The spinless Salpeter equation for two quarks of mass 1.6 GeV in the Cornell potential

In the continuum in three dimensions (ħ = c = 1, r in GeV⁻¹), H = 2√(p² + 2.56) + V(r), with V = −0.25/r + 0.15r. Bound the lowest level E for ℓ = 0, 1 and 3. Gaps are relative to the kinetic energy, without the rest mass.

Bounds are rounded outwards (lower ones down, upper ones up). Gaps and other percentages come from the printed numbers.

Two local substitutes for the root give lower bounds. One is Herbst's inequality, which in the sector ℓ is |p| ≥ C/r with C = 2Γ(ℓ/2 + 1)²/Γ(ℓ/2 + ½)². It's applied after √(p² + 2.56) ≥ s|p| + 1.6√(1 − s²) for any s in [0, 1]. The other uses that the square root is operator monotone: for any φ(r), 2.56 + p² ≥ M = 2.56 + φ′ + (2ℓ + 2)φ/r − φ², so H ≥ V + 2√M if M ≥ 0. From above, the root lies below each tangent (2.56 + p² + μ²)/(2μ), which gives a Schrödinger operator, and Ritz's method can take it exactly in momentum space. All bounds are proved in interval arithmetic. Brackets show the gap to the best bound on the other side.

For ℓ = 0, where the kinetic energy is about 0.255 (uncertified):
- With C = 2/π and s = 0.34, V + 0.68C/r ≥ 0.3312, with its minimum at r ≈ 1.1, and the mass adds about 3.0094, so E ≥ 3.340 (105%).
- φ = 0.5/r gives M = 0.25/r² + 2.56 and E ≥ 3.242 (143%), tightest at r ≈ 0.83.
- φ = 0.17/r + 0.406r e^(−0.2r) gives M = 0.1411/r² + 2.56 + 1.07996e^(−0.2r) − 0.0812r e^(−0.2r) − 0.164836r²e^(−0.4r) and E ≥ 3.581 (10%), tightest at r ≈ 0.64 and 2.7.
- φ = 0.06/r + 0.413r e^(−0.2r) + 0.45r e^(−2r) gives M = 0.0564/r² + 2.56 + 1.18944e^(−0.2r) − 0.0826r e^(−0.2r) − 0.170569r²e^(−0.4r) + 1.296e^(−2r) − 0.9r e^(−2r) − 0.3717r²e^(−2.2r) − 0.2025r²e^(−4r) and E ≥ 3.595 (4.7%), tightest at r ≈ 0.26 and 2.4.
- The best φ solves a Klein–Gordon problem: a validated node count shows 2.56 + p² ≥ max(3.6057 − V, 0)²/4, so E ≥ 3.6057 (0.53%).
- The nonrelativistic tangent μ = 1.6 adds 3.2 to the level of p²/1.6 + V, at most 0.42457, so E ≤ 3.6246 (7.4%).
- The tangent μ = 1.72 adds about 3.20837 to the level of p²/1.72 + V, at most 0.40716, so E ≤ 3.6156 (3.9%).
- The radial function e^(−0.7r) has ⟨V⟩ = 41/280 ≈ 0.14643 and ⟨p²⟩ = 0.49, so Jensen's inequality would put its kinetic term below 3.49285. Its momentum density, ∝ p²/(p² + 0.49)⁴, gives about 3.47273, so E ≤ 3.6192 (5.3%).
- Polynomials of 4, 6 and 8 terms times e^(−2r) give E ≤ 3.61689, 3.60718 and 3.60706 (1.1 s).
So 3.6057 ≤ E ≤ 3.60706, a gap of 0.53%. The last Ritz step gained 8.8% of that.

For ℓ = 1, where the kinetic energy is about 0.308 (uncertified):
- With C = π/2 and s = 0.37, V + 0.74C/r ≥ 0.7398, with its minimum at r ≈ 2.5, and the mass adds about 2.9729, so E ≥ 3.712 (64%).
- φ = 1.5/r gives M = 2.25/r² + 2.56 and E ≥ 3.691 (71%), tightest at r ≈ 2.4.
- φ = 0.14/r + 0.2772r e^(−0.1r) gives M = 0.4004/r² + 2.56 + 1.308384e^(−0.1r) − 0.02772r e^(−0.1r) − 0.07683984r²e^(−0.2r) and E ≥ 3.9050 (1.5%), tightest at r ≈ 1.7 and 3.9.
- φ = 0.08/r + 0.65r e^(−0.1r) − 1.574r/√(25 + r²) gives M = 0.2336/r² + 2.56 + 3.146e^(−0.1r) − 0.065r e^(−0.1r) − 0.4225r²e^(−0.2r) − 7.61816/√(25 + r²) + 2.0462r²e^(−0.1r)/√(25 + r²) − 2.477476r²/(25 + r²) + 1.574r²/(25 + r²)^(3/2) and E ≥ 3.9069 (0.92%), tightest at r ≈ 3.8.
- The best φ gives E ≥ 3.90935 (0.12%).
- The nonrelativistic tangent μ = 1.6 adds 3.2 to the level of p²/1.6 + V, at most 0.729440, so E ≤ 3.92944 (6.5%).
- The tangent μ = 1.75 adds about 3.212857 to the level of p²/1.75 + V, at most 0.702930, so E ≤ 3.91579 (2.1%).
- The radial function r e^(−0.75r) has ⟨V⟩ = 13/32 ≈ 0.406250 and ⟨p²⟩ = 0.5625, so Jensen's inequality would put its kinetic term below 3.534120. Its momentum density, ∝ p⁴/(p² + 0.5625)⁶, gives about 3.520399, so E ≤ 3.92665 (5.6%).
- Polynomials of 4, 6 and 8 terms times r e^(−1.2r) give E ≤ 3.9099010, 3.9097222 and 3.9097196 (1.1 s).
So 3.90935 ≤ E ≤ 3.9097196, a gap of 0.12%. The last Ritz step gained 0.70% of that.

For ℓ = 3, where the kinetic energy is about 0.435 (uncertified):
- With C = 9π/8 and s = 0.45, V + 0.9C/r ≥ 1.326, with its minimum at r ≈ 4.4, and the mass adds about 2.8577, so E ≥ 4.183 (35%).
- φ = 4/r gives M = 12/r² + 2.56 and E ≥ 4.169 (38%), tightest at r ≈ 4.4.
- φ = 0.31/r + 0.2012r e^(−0.05r) gives M = 2.0739/r² + 2.56 + 1.686056e^(−0.05r) − 0.01006r e^(−0.05r) − 0.04048144r²e^(−0.1r) and E ≥ 4.3337 (0.57%), tightest at r ≈ 4.0 and 7.9.
- φ = 0.028/r + 0.20477r e^(−0.05r) + 0.097r e^(−0.5r) gives M = 0.195216/r² + 2.56 + 1.83146288e^(−0.05r) − 0.0102385r e^(−0.05r) − 0.0419307529r²e^(−0.1r) + 0.867568e^(−0.5r) − 0.0485r e^(−0.5r) − 0.03972538r²e^(−0.55r) − 0.009409r²e^(−r) and E ≥ 4.33558 (0.14%), tightest at r ≈ 4.2 and 7.5.
- The best φ gives E ≥ 4.33590 (0.062%).
- The nonrelativistic tangent μ = 1.6 adds 3.2 to the level of p²/1.6 + V, at most 1.169099, so E ≤ 4.36910 (7.6%).
- The tangent μ = 1.82 adds about 3.226593 to the level of p²/1.82 + V, at most 1.115603, so E ≤ 4.34220 (1.4%).
- The radial function r³ e^(−0.88r) has ⟨V⟩ = 3133/4400 ≈ 0.712045 and ⟨p²⟩ = 0.7744, so Jensen's inequality would put its kinetic term below 3.652068. Its momentum density, ∝ p⁸/(p² + 0.7744)¹⁰, gives about 3.640204, so E ≤ 4.35225 (3.8%).
- Polynomials of 4, 6 and 8 terms times r³ e^(−2r) give E ≤ 4.36565, 4.33678 and 4.33617 (1.2 s).
So 4.33590 ≤ E ≤ 4.33617, a gap of 0.062%.

The step from ℓ = 0 to ℓ = 1 is therefore between 0.3022 and 0.3041 GeV.